One electron on the bare nuclei of C₃H₈N₂ (SMILES CNC1CN1)

The 13 nuclei of C₃H₈N₂ are fixed by this idealized Z-matrix, in bohr and degrees:
C1
N2 C1 2.75
C3 N2 2.75 C1 112
C4 C3 2.85 N2 120 C1 −165
N5 C4 2.75 C3 58 N2 100
H6 C1 2.05 N2 112 C3 60
H7 C1 2.05 N2 110 C3 180
H8 C1 2.05 N2 111 C3 −60
H9 N2 1.95 C1 108 H6 −60
H10 C3 2.05 N2 118 C1 40
H11 C4 2.05 C3 119 N5 105
H12 C4 2.05 C3 119 N5 −105
H13 N5 1.95 C3 110 C4 −105
One nonrelativistic electron in ℝ³ has H = −½Δ − Σ Zᵢ/rᵢ in atomic units. We enclose the deepest levels of this ion, C₃H₈N₂³⁹⁺.

Bounds are rounded outwards (lower ones down, upper ones up). Percentages come from the printed numbers.

Near a nucleus Z, the other 12 attract by Φ + U₁ + U₂ + …, where the multipole Uₗ has the angular mean square (Mₗrˡ)²/(2l+1), so M₁ is the field. Its 1s level should be near e = −Z²/2 − Φ. Distances are shown rounded, but all sums use them unrounded.
C1: Φ = 7/2.75 + 6/4.56 + 6/7.20 + 7/6.16 + 3×1/2.05 + 1/3.83 + 1/5.02 + 1/8.79 + 1/7.91 + 1/7.21 ≈ 8.133, so e ≈ −26.133. The fields, 0.93 from N2, 0.29 from C3, 0.24 from H6, 0.24 from H7 and 8 more, combine to M₁ = 1.32; M₂ = 0.312 and M₃ = 0.226.
N2: Φ = 2×6/2.75 + 6/4.85 + 7/4.55 + 1/3.999 + 1/3.95 + 1/3.98 + 1/1.95 + 1/4.13 + 1/6.62 + 1/5.26 + 1/6.08 ≈ 9.155, so e ≈ −33.655. The fields, 0.79 from C1, 0.79 from C3, 0.34 from N5, 0.26 from H9 and 8 more, combine to M₁ = 1.22; M₂ = 0.377 and M₃ = 0.228.
C3: Φ = 6/4.56 + 7/2.75 + 6/2.85 + 7/2.72 + 1/5.09 + 1/6.33 + 1/5.07 + 2×1/3.85 + 1/2.05 + 2×1/4.24 ≈ 10.574, so e ≈ −28.574. The fields, 0.95 from N5, 0.93 from N2, 0.74 from C4, 0.29 from C1 and 8 more, combine to M₁ = 1.14; M₂ = 0.463 and M₃ = 0.275.
C4: Φ = 6/7.20 + 7/4.85 + 6/2.85 + 7/2.75 + 1/7.64 + 1/8.76 + 1/7.88 + 1/5.12 + 1/4.20 + 2×1/2.05 + 1/3.92 ≈ 8.963, so e ≈ −26.963. The fields, 0.93 from N5, 0.74 from C3, 0.30 from N2, 0.24 from H11 and 8 more, combine to M₁ = 1.68; M₂ = 0.413 and M₃ = 0.210.
N5: Φ = 6/6.16 + 7/4.55 + 6/2.72 + 6/2.75 + 1/5.88 + 1/7.85 + 1/7.11 + 1/4.55 + 1/4.05 + 2×1/4.10 + 1/1.95 ≈ 8.808, so e ≈ −33.308. The fields, 0.81 from C3, 0.79 from C4, 0.34 from N2, 0.26 from H13 and 8 more, combine to M₁ = 1.72; M₂ = 0.355 and M₃ = 0.176.

Cutting space into disjoint balls and their exterior, with Neumann conditions, lowers every level. For a nucleus alone in a ball of radius d, the slopes of hydrogen's regular s and p solutions at Zd give floors, in units of Z²: N (d = 0.8) has its first two levels above −0.503×49 and −0.181×49; C (d = 0.9) has its first two levels above −0.504×36 and −0.183×36; H (d = 0.6) has no level under −2.557. In C3's ball the others attract by at most Σ Z/(distance − 0.9) ≈ 6/3.66 + 7/1.85 + 6/1.95 + 7/1.82 + 1/4.19 + 1/5.43 + 1/4.17 + 2×1/2.95 + 1/1.15 + 2×1/3.34, which rounds up to 15.2. The exterior's potential is harmonic, so it is lowest on some ball's surface. For each ball, here are that attraction, the floors under its first two levels, and the floor under the potential on its surface.
ball | others | first | second | surface
C1 | 11.4 | −29.6 | −18.0 | −18.1
N2 | 12.3 | −37.0 | −21.2 | −21.1
C3 | 15.2 | −33.4 | −21.8 | −21.9
C4 | 12.7 | −30.9 | −19.3 | −19.4
N5 | 11.8 | −36.5 | −20.7 | −20.6
H9 (the worst H) | 13.5 | −16.1 | – | −15.2
So at most 5 levels lie under ρ = −21.9, set by C3's surface, and the ground energy is at least −37, against −800 for the united atom.

With that count, Temple's lower bound lies about σ²/(−21.9 − e) under the energy of a trial function with variance σ². A plain 1s has σ² ≈ M₁²/Z² + 9M₂²/2Z⁴ + 45M₃²/Z⁶. The factor 1 + Σ Uₗ(1/(lZ²) + r/((l+1)Z)), over l ≤ L, cancels those multipoles and gains about 9M₁²/4Z⁴ + 15M₂²/2Z⁶ + 525M₃²/8Z⁸.
C1: σ² ≈ 1.32²/36 + 0.312²/288 + 0.226²/1037 ≈ 0.049, and with every remainder bounded it is at most 0.050, costing 0.050/4.23 = 0.012. Polarizing gains 0.0030 + 1.6×10⁻⁵ + 2.0×10⁻⁶, and leaves σ² ≤ 0.00073, 0.00018, 0.00011 for L = 1, 2, 3.
N2: σ² ≈ 1.22²/49 + 0.377²/534 + 0.228²/2614 ≈ 0.031, and with every remainder bounded it is at most 0.031, costing 0.031/11.8 = 0.0026. Polarizing gains 0.0014 + 9.1×10⁻⁶ + 5.9×10⁻⁷, and leaves σ² ≤ 0.00031, 4.3×10⁻⁵, 1.8×10⁻⁵ for L = 1, 2, 3.
C3: σ² ≈ 1.14²/36 + 0.463²/288 + 0.275²/1037 ≈ 0.037, and with every remainder bounded it is at most 0.038, costing 0.038/6.67 = 0.0057. Polarizing gains 0.0023 + 3.4×10⁻⁵ + 3.0×10⁻⁶, and leaves σ² ≤ 0.00090, 0.00015, 5.4×10⁻⁵ for L = 1, 2, 3.
C4: σ² ≈ 1.68²/36 + 0.413²/288 + 0.210²/1037 ≈ 0.079, and with every remainder bounded it is at most 0.080, costing 0.080/5.06 = 0.016. Polarizing gains 0.0049 + 2.7×10⁻⁵ + 1.7×10⁻⁶, and leaves σ² ≤ 0.0014, 0.00029, 0.00023 for L = 1, 2, 3.
N5: σ² ≈ 1.72²/49 + 0.355²/534 + 0.176²/2614 ≈ 0.061, and with every remainder bounded it is at most 0.061, costing 0.061/11.4 = 0.0054. Polarizing gains 0.0028 + 8.0×10⁻⁶ + 3.5×10⁻⁷, and leaves σ² ≤ 0.00046, 7.8×10⁻⁵, 6.3×10⁻⁵ for L = 1, 2, 3.

Lehmann's method treats the 5 functions together: if (H−λ)(H−ρ) is negative on the span of m of them, m levels lie between λ and ρ. Terms between sites are bounded by Cauchy–Schwarz. This and Ritz's upper bounds take 0.8 s of interval arithmetic. The table has each level's enclosure without polarization, its widths before rounding as L grows, and the best enclosure.
level | near | L=0 | widths at L=1, 2, 3 | best | width/Φ
1 | N2 | [−33.6574, −33.6547] | 3×10⁻⁵, 3×10⁻⁶, 1×10⁻⁶ | [−33.656139, −33.656137] | 2×10⁻⁵%
2 | N5 | [−33.3136, −33.3081] | 4×10⁻⁵, 6×10⁻⁶, 5×10⁻⁶ | [−33.310968, −33.310963] | 6×10⁻⁵%
3 | C3 | [−28.5795, −28.5738] | 0.0001, 2×10⁻⁵, 8×10⁻⁶ | [−28.576158, −28.576149] | 9×10⁻⁵%
4 | C4 | [−26.979, −26.963] | 0.0003, 5×10⁻⁵, 4×10⁻⁵ | [−26.96822, −26.96817] | 0.0006%
5 | C1 | [−26.145, −26.132] | 0.0002, 4×10⁻⁵, 2×10⁻⁵ | [−26.13575, −26.13572] | 0.0004%

The N levels spread over at least 0.345, from N2 up to N5. The C levels spread over at least 2.44, from C3 up to C1. To more digits C4's e is in [−26.9632122, −26.9632121], so level 4 lies between 0.00495 and 0.00501 below it. The balls' −37 was 9.9% too low.